The spin of five strongly repelling electrons on a seven-site cluster with 13 bonds

The seven sites have one orbital each, and the 13 bonds are 1–2–…–7, 1–7, 2–7, 3–5, 3–6, 4–6, 4–7 and 5–7. The Hamiltonian is H = −t Σ hᵢⱼ + U Σ nᵢ↑nᵢ↓, where hᵢⱼ = Σσ (c†ᵢσ cⱼσ + h.c.) hops along a bond. Here t = 1, so energies are in units of t.

This finite Hubbard model holds five electrons, and E(S) is its lowest energy with total spin S. Which spin does the ground state have at large U, and from which U on can that be proved?

Each U that suffices for the proof is rounded up, as are bounds marked ≤. Ratios come from the printed numbers.

The one-electron levels are −3.93295, −1.38731, −0.13672, 1 (twice), 1.17478 and 2.28220. The fully polarized state fills the lowest five, for an energy of −3.4570 at any U. Let T be the hopping, P project on states with no doubly occupied site, and Q = 1 − P. At U = ∞ only PTP is left.

S | multiplets in P | in Q | lowest of T | lowest of PTP
1/2 | 105 | 385 | −10.7772 | −5.0632
3/2 | 84 | 140 | −8.3899 | −4.8381
5/2 | 21 | 0 | −3.4570 | −3.4570

The doublet wins at U = ∞, and since that state feels no repulsion, its energy E* ≈ −5.0632 is an upper bound at every U. For another spin, let γ be the height of PTP above E*, and κ the depth of T below E*, so that Q(H − E*)Q ≥ U − κ. With B = QTP, the Schur complement shows that this spin lies above E* once U > κ + ‖B(PTP − E*)⁻¹B†‖, and more crudely once U > κ + ‖B‖²/γ. For S = 3/2 the crude value is about 3.3267 + 17.87/0.2251. Keeping all of QHQ gives the exact U at which the spin passes E*. Each value is rounded up and verified (0.04 s in all), and covers every larger U. S = 5/2 has no states in Q, and stays above E*.

S | κ | γ | ‖B‖² | U that suffices: crude | with the resolvent | with all of QHQ
3/2 | 3.3267 | 0.2251 | 17.87 | 82.8 | 76.5 | 70

So the ground state is a doublet for every U ≥ 70. The crude test asks for 1.18 times that, and the resolvent for 1.09 times. The doublet's own energy is lower at finite U, and an upper bound found at one U holds for all smaller U. Using it in place of E* extends the proof a step at a time.

from U | E(1/2) ≤ | first other spin to reach it | proved down to U
70 | −5.3825 | 3/2 | 27
27 | −5.8524 | 3/2 | 12.8
12.8 | −6.5787 | 3/2 | 5.59
5.59 | −7.8023 | 3/2 | 1.08
1.08 | −9.9258 | none | 0

Together these prove S = 1/2 for all U ≥ 0. Uncertified values of E(S) − E*, for the spins that depend on U, are:

U | S = 1/2 | S = 3/2
2 | −4.261 | −2.358
5 | −2.921 | −1.617
10 | −1.842 | −0.987
20 | −1.035 | −0.481
50 | −0.442 | −0.084
100 | −0.225 | 0.066
200 | −0.114 | 0.144

Other electron numbers N < 7 go the same way.

N | E* | other S | κ | γ | ‖B‖² | U with the resolvent | with all of QHQ
2 | −6.4280 (S = 0) | 1 | −1.1077 | 1.1077 | 0.00 | 0 | 0
3 | −7.0370 (S = 1/2) | 3/2 | −1.5800 | 1.5800 | 0.00 | 0 | 0
4 | −6.4444 (S = 0) | 1 | 2.9455 | 0.1050 | 18.67 | 160 | 153
4 | the same | 2 | −1.9874 | 1.9874 | 0.00 | 0 | 0
6 | −2.9488 (S = 1) | 0 | 7.9652 | 0.0732 | 26.06 | 332 | 323
6 | the same | 2 | 4.4411 | 0.2283 | 16.12 | 65.8 | 60.3
6 | the same | 3 | −0.6666 | 0.6666 | 0.00 | 0 | 0